Sum-rule bounds on the Van Vleck susceptibility of thioformaldehyde

Thioformaldehyde, H₂CS, is planar (yz), with C–S in that order along the twofold axis z. It has C–H = 1.10 Å, C–S = 1.61 Å and ∠HCS = 123°. Ĥ is the Coulomb Hamiltonian of 10 electrons (14 more are frozen) in 10 orbitals: 6a₁² 2b₂² 7a₁² 2b₁² 3b₂² of Hartree–Fock (RHF) in aug-cc-pVDZ, and the 5 virtual combinations spanning their coupled response to a magnetic field along y. Its rounded integrals define a finite-basis problem, not the continuum one. Energies are in Eh, with totals counted from E(RHF) = −436.534 Eh. The Fock levels are 6a₁ −0.814 (38% on C), 2b₂ −0.637 (53% on C), 7a₁ −0.544 (64% on S), 2b₁ −0.420 (60% on S), 3b₂ −0.352 (91% on S), v₁ 0.060 (59% on C), v₂ 0.363, v₃ 0.449, v₄ 0.731 and v₅ 0.755. Percentages are uncertified weights of orbitals on sets of like atoms and, below, of vectors in excitations i → a of the RHF determinant (only the largest are listed).

ψ is the lowest of 4936 ¹A₁ states (in C₂v). An excited state n, at ω above it, has strength s = |⟨n|L_y|ψ⟩|², with the electrons' angular momentum taken about the centre of nuclear charge. Bound ξ_yy = ½Σs/ω in atomic units, from the sums m_k = Σsωᵏ, which are expectation values in ψ, and a sharp floor under ω. Bounds are rounded outwards. Widths are taken from the printed bounds; other table entries, intermediate steps and diagnostics use unrounded values.

L_y takes ψ into 4836 excited ¹B₁ states, as 26% 2b₂ → v₅, 22% 7a₁ → v₁ and 12% 6a₁ → v₄. The lowest (91% 7a₁ → v₁) has ω ≥ Δ = 0.281. Both ψ and Δ come from an untimed diagonalization, and are then verified. The sums are m₀ = 13.2588, m₁ = 10.1231, m₂ = 9.47806 and m₃ = 9.95267. Putting every ω at Δ gives Unsöld's ξ_yy ≤ ½m₀/Δ = 6.6294/0.281 ≈ 23.6. The mean is a₁ = m₁/m₀ = 0.76350, so by convexity ξ_yy ≥ 6.6294/0.76350 ≈ 8.68. With the variance b₁² = m₂/m₀ − a₁² ≈ 0.13191, the worst case is a 2×2 matrix with elements a₁, b₁ and a* that has one level at Δ. That needs a* = 0.281 + 0.13191/(0.76350 − 0.281) ≈ 0.5544, so ξ_yy ≤ 6.6294/(0.76350 − 0.13191/0.5544) ≈ 12.62. From m₃ the true element is a₂ ≈ 0.7894, and 6.6294/(0.76350 − 0.13191/0.7894) ≈ 11.11 is a lower bound again. In general the sums through m_2k fix k Lanczos steps, and ξ_yy = ½m₀/(a₁ − b₁²/(a₂ − b₂²/…)). As the derivatives of 1/ω alternate in sign, this is too low when cut off after a_k (Gauss), and too high when closed by the a* that puts a pole at Δ (Radau):
k | a_k | b_k | a* | ξ_yy ≥ | ≤ | width/middle
1 | 0.7635 | 0.3632 | 0.5544 | 8.68 | 12.62 | 37%
2 | 0.7894 | 0.3229 | 0.7246 | 11.11 | 11.86 | 6.5%
3 | 1.329 | 0.6910 | 1.071 | 11.47 | 11.70 | 2.0%
4 | 1.586 | 0.7701 | 1.434 | 11.594 | 11.663 | 0.59%
5 | 2.007 | 0.8454 | 1.528 | 11.636 | 11.656 | 0.17%
6 | 2.323 | 1.064 | 1.706 | 11.6471 | 11.6533 | 0.053%
7 | 2.660 | 1.264 | 1.956 | 11.6504 | 11.6526 | 0.019%

The 7 steps take 170 ms. At k = 2, Gauss puts the rounded strengths 6.87 at 0.413 and 6.39 at 1.140, and Radau 3.58 at 0.281, 5.90 at 0.742 and 3.78 at 1.255. The uncertified spectrum's main lines are 2.67 at 0.282 (91% 7a₁ → v₁), 1.96 at 0.448 (59% 3b₂ → v₂) and 1.40 at 0.580 (85% 2b₁ → v₃). Radau's pole at Δ gives 54% of its bound, and the real level 41% of ξ_yy. The upper side has 28% of the unrounded slack.

For comparison, coupled Hartree–Fock with all electrons and all of aug-cc-pVDZ gives ξ_yy = 13.7 (uncertified).